Choosing operators to bound an ionization energy: the π and unpaired electrons of the radical CC1=C[CH]1

The radical C₄H₅ (SMILES CC1=C[CH]1, with its heavy atoms numbered from the left). Bond lengths in Å: C2–C3 1.33; C3–C4 1.47; C2–C4 1.46. We keep 3 electrons in 3 localized ROHF/6-31G orbitals of the doublet, and freeze the other 26. Filled in the mean field: 1 = π(C2–C3–C4). Half filled: 2 = sp(C4). Empty: 3 = π*(C2–C3).

Let a_p and b_p remove an up and a down electron from orbital p, and E_pq = a_p†a_q + b_p†b_q. Then H = Σ h_pq E_pq + ½ Σ (pq|rs) (E_pq E_rs − δ_qr E_ps) is defined by these rounded integrals, with h_pq = h_qp and (pq|rs) = (qp|rs) = (rs|pq). Any others are set to zero. That can drop small repulsion integrals, apart from their mean field, which we add to h. With that and the rounding, this H is only a model of the active space. Energies are in millihartree.
h11 = −1212, h22 = −942, h33 = −813, h12 = 58, h13 = 1, h23 = 2
(11|11) = 439, (11|22) = 341, (11|33) = 449, (22|22) = 518, (22|33) = 308, (33|33) = 503
(12|12) = 58, (13|13) = 120, (23|23) = 21
(11|12) = 29, (11|23) = −2, (22|12) = −87, (22|13) = −3, (22|23) = 6, (33|12) = 55, (33|13) = 17, (33|23) = 2
(12|13) = −3, (12|23) = −6, (13|23) = 47

Let E₁ be the lowest energy of this finite-basis H for 3 electrons with total spin 1/2 (sector 1), and E₂ that for 2 electrons with total spin 0 (sector 2), in the same orbitals. To bound E₂ − E₁ we need both energies from both sides. ⟨H⟩ is linear in the moments γ_pq = ⟨E_pq⟩ and Γ(pq|rs) = ⟨E_pq E_rs⟩ − δ_qr γ_ps, the spin-free one- and two-electron reduced density matrices (RDMs). As H is real, we can take the state to be real, with γ_pq = γ_qp and Γ(pq|rs) = Γ(rs|pq) = Γ(qp|sr). Minimizing ⟨H⟩ over all values of the moments that meet a chosen set of necessary conditions is a semidefinite program, and gives a lower bound (the variational 2-RDM method, or bootstrap).

Our operators are the excitations E_pq, the triplet excitations M_pq = √6 b_p†a_q, the singlet pairs S_pq = b_q a_p + b_p a_q, the triplet pairs T_pq = √6 a_q a_p, the hole pairs S† and T†, and c_p = √2 a_p and c†. The square roots only clear fractions. Averaging a state over all directions of its spin leaves γ and Γ unchanged, so we always do so, for trial states too. Then γ and Γ determine the averages of our operators' products. Normal ordering gives
⟨E_pq†E_rs⟩ = δ_pr γ_qs + Γ(qp|rs)
⟨M_pq†M_rs⟩ = 3δ_pr γ_qs − Γ(qp|rs) − 2Γ(qs|rp)
⟨S_pq†S_rs⟩ = Γ(pr|qs) + Γ(ps|qr)

The N-representability conditions that we impose are:
- Sum rules, two for the number of electrons and one for the total spin: in sector 1, Σ γ_pp = 3, Σ_r Γ(pq|rr) = 2γ_pq and Σ Γ(pq|qp) = 0, and in sector 2, Σ γ_pp = 2, Σ_r Γ(pq|rr) = γ_pq and Σ_r Γ(pr|rq) = γ_pq.
- Box bounds: 0 ≤ γ_pp ≤ 2, 0 ≤ Γ(pp|qq) ≤ 4, and any other γ is within ±1 and Γ within ±2.
- ⟨A†A⟩ ≥ 0 for each single operator A above.
- The square O†O has ⟨O†O⟩ ≥ 0 for every real combination O of the operators in a chosen basis, so that their moment matrix ⟨A†B⟩ is positive semidefinite. It has a block for each type of operator, and the constant 1 counts as type E. Complete blocks give the P (S, T), Q (S†, T†) and G (E, M) conditions. With only two electrons, as in sector 2, P alone would already be exact.

This H is small enough to diagonalize, so we do that first. To make a trial state for each sector, we take the main kets of its exact lowest state, and optimize and round their amplitudes. Each trial state, which we don't normalize, gives an upper bound. In its kets, pq creates the singlet pair a_p†b_q† + a_q†b_p†, pp creates a_p†b_p†, and a lone p creates a_p†.
ψ₁ = 100|11 2⟩ − 15|33 2⟩ + 9|33 1⟩ − 2|22 1⟩ − 2|23 1⟩
Its energy is U₁ ≈ −2325.642, and its correlation energy, counted from its first ket, is 23. The orbitals hold 1.95, 0.99 and 0.06 electrons.

ψ₂ = 50|11⟩ − 14|12⟩ − 5|22⟩ − 5|33⟩
Its energy is U₂ ≈ −2052.752, and its correlation energy, counted from the determinant of its most occupied natural orbitals, is 26. The orbitals hold 1.83, 0.15 and 0.02 electrons. We also solve each sector with complete blocks beforehand, and use those bounds and the exact energies to decide when to stop.

Each sector's gap is its U minus its lower bound, a gain is a rise of that bound, and the window on E₂ − E₁ is the sum of the two gaps. We use one basis for both sectors. We start with the operators that come nearest to annihilating ψ₁:
Block E: E12, E13, E22, E23, E33
Block M: M11, M12, M13, M23, M33
Block S: all but S11 and S12
Block S†: all but S23† and S33†
Block T: T13, T23
Block T†: T12†, T13†
Block c: c3
Block c†: c1†
The bounds are then −2767 and −2488.

At each step we look for single operators or groups of up to three that would rule out either sector's minimizer, and shortlist them by cheap estimates that use the trial states. We try each candidate by solving both sectors again, and keep the one that narrows the window most per operator. Those that we show or work through are picked afterwards: the winner, the best for each sector alone, and a sample that favours the better ones. We give each with the lowest eigenvalue that its block would have at each sector's minimizer. It can gain only where that is negative. Choices are made before rounding, and ties or very near ties are broken arbitrarily. Gains, losses and computed bounds follow from the rounded gaps, so a very small gain or loss shows as zero. Moments, matrix entries, weights and other diagnostics are each rounded from unrounded values, so they can disagree in the last digits, or show as zero when small. Numbers are computed in floating point unless they are called proved. Proved bounds are rounded outwards, and their differences come from the printed numbers. By the minimizer we mean the optimal moments, taken near their analytic centre if they aren't unique.

The dual solution is a certificate: it writes ⟨H⟩ as the bound plus nonnegative terms, such as weighted squares. A term's slack is its value in ψ, so the slacks add up to the gap and show where the bound, or ψ, falls short. In a tight certificate, an operator's square can therefore have a large weight only if the operator nearly annihilates ψ. A certificate's split into squares isn't unique, so squares that we quote in different places can come from different splits.

Step 1. The gaps are 441 and 435. We try 19 candidates, and show 7.
Sector 2. Terms with most slack, taking at most one from each block: 120(2 + Γ(13|13)) has 220; 94(2 + Γ(13|23)) has 192.
The minimizer in sector 1 has Γ(12|13) = 2 (0.00 in ψ₁; coefficient −6 in ⟨H⟩, counting every term with this moment) and Γ(13|23) = −2 (−0.09 in ψ₁; coefficient 94 in ⟨H⟩). For A = M12, B = M23 and C = M31,
⟨A†A⟩ = 3γ22 − 2Γ(11|22) − Γ(12|21) = 0.00
⟨A†B⟩ = −3Γ(12|32) = 0, ⟨B†B⟩ = 3γ33 − 2Γ(22|33) − Γ(23|32) = 0.00
⟨A†C⟩ = −3Γ(12|13) = −6, ⟨B†C⟩ = −3Γ(13|23) = 6, ⟨C†C⟩ = 3γ11 − 2Γ(11|33) − Γ(13|31) = 6.00
So O = A − B + C has ⟨O†O⟩ = −18, against 5.5 in ψ₁.
add | eigenvalue in sector 1 | in sector 2 | gain in sector 1 | in sector 2
E21, E31, E32 | −4.2 | −3.5 | 424 | 416
M31 | −7.8 | −8.8 | 381 | 401
M32 | −5.0 | −5.7 | 202 | 185
S11 | −4.0 | −4.6 | 223 | 234
S33† | −4.0 | −4.3 | 396 | 386
T12 | −1.0 | 0 | 22 | 0
c1, c2 | −0.00013 | −0.50 | 0 | 2
We keep M31, which moves an electron from π(C2–C3–C4) to π*(C2–C3) and flips its spin. The new certificate in sector 2 has M31 in the square of M13 + 0.78 M23 − 0.32 M31 − 0.05 M12 + …, with weight 62, and its cross terms with M31 supply all of the coefficient 120 of Γ(13|13) in ⟨H⟩.

Step 2. The gaps are 60.0 and 33.7. We try 17 candidates, and show 8.
Sector 1. Slack in each block or other part of the certificate, leaving out any that rounds to zero: box bounds 24, E 1, M 27, S 5, S† 3.
The minimizer in sector 1 has Γ(12|23) = 2 (0.03 in ψ₁; coefficient −12 in ⟨H⟩), Γ(11|22) = 1.52, Γ(12|21) = −0.61, Γ(13|22) = 0.02, Γ(22|33) = 0.14 and Γ(23|32) = 0.03. For O = S23 − 0.8 S12,
⟨O†O⟩ = [Γ(22|33) + Γ(23|32)] + 0.64[Γ(11|22) + Γ(12|21)] − 1.6[Γ(12|23) + Γ(13|22)] = 0.17 + 0.58 − 3.23 = −2.48, against 0.58 in ψ₁.
add | eigenvalue 1 | eigenvalue 2 | gain 1 | gain 2
E31 | −0.19 | −0.010 | 13.5 | 0.1
E31, E32 | −1.6 | −0.26 | 54.0 | 19.2
M21 | −1.4 | −0.16 | 15.3 | 3.5
M32 | −2.0 | −0.87 | 45.4 | 23.2
S11, S12 | −2.0 | −0.71 | 53.8 | 33.6
S12 | −1.9 | −0.37 | 44.4 | 8.7
S23† | −1.5 | −0.013 | 20.0 | 0.2
T23† | −1.1 | 0.15 | 19.7 | 0.0
We keep M32, which moves an electron from sp(C4) to π*(C2–C3) and flips its spin.

Step 3. The gaps are 14.57 and 10.48. We try 15 candidates, and show 9.
Sector 2. Terms with most slack: the square of S22 + 0.58 S33 + 0.14 S23 + 0.11 S13 with weight 35 has 3.0; the square of S12† − 0.42 S11† − 0.35 S22† + … with weight 98 has 3.0; the square of M13 − 0.42 M23 − 0.3 M32 − 0.25 M31 + … with weight 81 has 3.0.
The minimizer in sector 2 has Γ(12|12) = −0.30 (−0.17 in ψ₂; coefficient 58 in ⟨H⟩), Γ(12|21) = 0.112 (0.133 in ψ₂; coefficient 58 in ⟨H⟩), γ11 = 1.79, γ12 = −0.41, γ22 = 0.151, Γ(11|11) = 1.68 and Γ(11|12) = −0.475. For O = E12 + 0.3 E11 + 0.2 E21,
⟨O†O⟩ = [γ22 + Γ(12|21)] + 0.09[γ11 + Γ(11|11)] + 0.04[γ11 + Γ(12|21)] + 0.6[γ12 + Γ(11|12)] + 0.4Γ(12|12) + 0.12Γ(11|12) = 0.263 + 0.312 + 0.076 − 0.531 − 0.120 − 0.057 = −0.057, against 0.012 in ψ₂.
add | eigenvalue 1 | eigenvalue 2 | gain 1 | gain 2
E11 | −0.025 | −0.018 | 1.27 | 0.70
E11, E21 | −0.23 | −0.055 | 5.31 | 4.97
E11, E21, E32 | −0.29 | −0.055 | 7.13 | 4.97
E31 | −0.094 | 0.0068 | 5.41 | 0.00
S11 | −0.18 | −0.19 | 4.71 | 7.57
S12 | −0.46 | −0.10 | 6.01 | 5.65
S23† | −0.25 | −0.00090 | 7.08 | 0.04
S33† | −0.16 | −0.048 | 3.01 | 2.78
T23† | −0.076 | 0.16 | 0.37 | 0.00
We keep S11, which takes a singlet pair from π(C2–C3–C4). To see why S22 and S11 go together, note that S22|22⟩ = S11|11⟩. These kets have amplitudes −5 and 50 in ψ₂, so they cancel in S22 + 0.1 S11. Its square averages to 0 in ψ₂, against 0.034 for S22 alone. The new certificate in sector 2 has S11 in the square of S22 + 0.71 S33 + 0.2 S11 − 0.1 S23 + …, with weight 74, and its cross terms with S11 supply all of the coefficient 58 of Γ(12|12) in ⟨H⟩.

Step 4. The gaps are 9.86 and 2.913. We try 15 candidates, and show 7.
Sector 2. Terms with most slack: the square of S12† − 0.29 S22† + … with weight 102 has 2.1; the square of M23 − 0.94 M13 + 0.66 M32 + 0.29 M31 + … with weight 48 has 0.6.
The minimizer in sector 1 has Γ(12|23) = 0.44 (0.03 in ψ₁; coefficient −12 in ⟨H⟩) and Γ(12|22) = 0.21 (0.02 in ψ₁; coefficient −174 in ⟨H⟩). For A = M12, B = M13 and C = M22,
⟨A†A⟩ = 3γ22 − 2Γ(11|22) − Γ(12|21) = 0.13
⟨A†B⟩ = 3γ23 − 2Γ(11|23) − Γ(12|31) = −0.03, ⟨B†B⟩ = 3γ33 − 2Γ(11|33) − Γ(13|31) = 0.25
⟨A†C⟩ = −3Γ(12|22) = −0.64, ⟨B†C⟩ = −2Γ(12|23) − Γ(13|22) = −0.85, ⟨C†C⟩ = 3γ22 − 3Γ(22|22) = 2.92
So O = A + B + 0.5C has ⟨O†O⟩ = −0.44, against 0.83 in ψ₁.
add | eigenvalue 1 | eigenvalue 2 | gain 1 | gain 2
E11 | −0.024 | −0.010 | 1.40 | 0.382
E32 | −0.17 | 0.0087 | 1.83 | 0.000
M21, M22 | −0.26 | −0.081 | 4.40 | 2.802
M22 | −0.26 | 0 | 3.99 | 0.000
S12 | −0.32 | −0.037 | 5.76 | 2.857
S23† | −0.17 | −0.00014 | 4.62 | 0.009
S33† | −0.12 | −0.0041 | 3.98 | 0.327
We keep S12, which takes a singlet pair from π(C2–C3–C4) and sp(C4). The new certificate in sector 1 has S12 in the square of S33 − 0.43 S23 + 0.32 S12 − 0.29 S22 + …, with weight 41, and its cross terms with S12 supply 52 of the coefficient 94 of Γ(13|23) in ⟨H⟩.

Step 5. The gaps are 4.10 and 0.056. We try 9 candidates, and show 5.
The minimizer in sector 1 has Γ(11|33) = 0.06 (0.02 in ψ₁) and Γ(12|23) = 0.24 (0.03 in ψ₁; coefficient −12 in ⟨H⟩). For A = M13, B = M31 and C = M22,
⟨A†A⟩ = 3γ33 − 2Γ(11|33) − Γ(13|31) = 0.191
⟨A†B⟩ = −3Γ(13|13) = 0.99, ⟨B†B⟩ = 3γ11 − 2Γ(11|33) − Γ(13|31) = 5.70
⟨A†C⟩ = −2Γ(12|23) − Γ(13|22) = −0.49, ⟨B†C⟩ = −2Γ(12|23) − Γ(13|22) = −0.49, ⟨C†C⟩ = 3γ22 − 3Γ(22|22) = 2.93
So O = A − 0.16B + 0.1C has ⟨O†O⟩ = −0.033, against 0.044 in ψ₁.
add | eigenvalue 1 | eigenvalue 2 | gain 1 | gain 2
1 | −0.0076 | 0.0060 | 0.84 | 0.000
M22 | −0.068 | 0 | 1.38 | 0.000
S23† | −0.031 | 0.017 | 0.43 | 0.000
S33† | −0.11 | 0.0030 | 2.70 | 0.000
T12 | −0.016 | 0 | 0.05 | 0.000
We keep S33†, which puts a singlet pair into π*(C2–C3). Note that S11†|33 2⟩ = S33†|11 2⟩. These kets have amplitudes −15 and 100 in ψ₁, so they cancel in S11† + 0.15 S33†. Its square averages to 0.00003 in ψ₁, against 0.087 for S11† alone. The new certificate in sector 1 has S33† in the square of S11† + 0.45 S12† + 0.18 S33† − 0.17 S13† + …, with weight 53, and its cross terms with S33† supply 38 of the coefficient 120 of Γ(13|13) in ⟨H⟩.

Step 6. The gaps are 1.398 and 0.056. We try 6 candidates, and show 4.
Sector 2. Terms with most slack: the square of S12 + 0.66 S22 − 0.39 S23 + 0.37 S11 + … with weight 68 has 0.034; the square of M23 − 0.58 M33 + 0.51 M32 + 0.37 M12 + … with weight 25 has 0.011.
The minimizer in sector 1 has Γ(12|23) = 0.15 (0.03 in ψ₁; coefficient −12 in ⟨H⟩) and Γ(13|13) = −0.318 (−0.291 in ψ₁; coefficient 120 in ⟨H⟩). For A = M13, B = M31 and C = M22,
⟨A†A⟩ = 3γ33 − 2Γ(11|33) − Γ(13|31) = 0.1714
⟨A†B⟩ = −3Γ(13|13) = 0.954, ⟨B†B⟩ = 3γ11 − 2Γ(11|33) − Γ(13|31) = 5.80
⟨A†C⟩ = −2Γ(12|23) − Γ(13|22) = −0.295, ⟨B†C⟩ = −2Γ(12|23) − Γ(13|22) = −0.29, ⟨C†C⟩ = 3γ22 − 3Γ(22|22) = 2.97
So O = A − 0.16B + 0.1C has ⟨O†O⟩ = −0.0054, against 0.044 in ψ₁.
add | eigenvalue 1 | eigenvalue 2 | gain 1 | gain 2
E32 | −0.0072 | 0 | 0.023 | 0.000
M21 | −0.0025 | 0 | 0.027 | 0.000
M22 | −0.022 | 0 | 0.610 | 0.000
S23† | −0.011 | 0.0030 | 0.407 | 0.000
We keep M22, which flips the spin in sp(C4).

With 6 operators added, the gaps are 0.788 and 0.056. We stop here, because little is left to gain in this way. Complete blocks would leave 0.440 and 0.056. This is what each of the earlier choices is now worth:
operators | loss in sector 1 if removed | in sector 2
M31 | 0.663 | 0.000
M32 | 0.648 | 0.000
S11 | 2.29 | 3.30
S12 | 2.22 | 2.530
S33† | 1.934 | 0.000

The sum-of-squares certificate for the conditions that we chose, rounded to rational numbers and verified in exact arithmetic, proves E₁ ≥ −2326.431. These are some of its main squares:
weight | operator | slack
73 | M13 − 0.19 M11 − 0.19 M33 − 0.16 M31 + … | 0.19
70 | S12† − 0.72 S22† + 0.05 S11† + 0.05 S33† | 0.05
44 | S33 + 0.16 S12 + 0.15 S11 + 0.09 S22 + … | 0.02
29 | S11† + 0.55 S22† + 0.16 S33† | 0.25
Note that M13|33 2⟩ = −M31|11 2⟩. These kets have amplitudes −15 and 100 in ψ₁, so they cancel in M13 − 0.15 M31. Its square averages to 0.025 in ψ₁, against 0.16 for M13 alone.
Since S12† puts an electron into the nearly full π(C2–C3–C4), it nearly annihilates ψ₁, and its square averages to only 0.030 there.
Note that S33|33 2⟩ = S11|11 2⟩. These kets have amplitudes −15 and 100 in ψ₁, so they cancel in S33 + 0.15 S11. Its square averages to 0.031 in ψ₁, against 0.12 for S33 alone.

The sum-of-squares certificate for the conditions that we chose, rounded to rational numbers and verified in exact arithmetic, proves E₂ ≥ −2052.808. These are some of its main squares:
weight | operator | slack
131 | S12 + 0.31 S11 + 0.23 S33 − 0.03 S23 + … | 0.019
120 | S33 + 0.21 S22 + 0.12 S11 | 0.001
47 | M22 + 0.9 M11 + 0.26 M12 + 0.03 M13 + … | 0.003
25 | M23 + 0.52 M32 + 0.15 M31 + … | 0.008
Note that S12|12⟩ = S11|11⟩. These kets have amplitudes −14 and 50 in ψ₂, so they cancel in S12 + 0.28 S11. Its square averages to 0 in ψ₂, against 0.27 for S12 alone.

With the trial states, we have proved −2326.431 ≤ E₁ ≤ −2325.642 and −2052.808 ≤ E₂ ≤ −2052.751, and so 272.834 ≤ E₂ − E₁ ≤ 273.680. In particular, sector 1 is the lower. This holds for this rounded H, and is not a bound for the real molecule. Our earlier diagonalization gave E₂ − E₁ ≈ 272.940.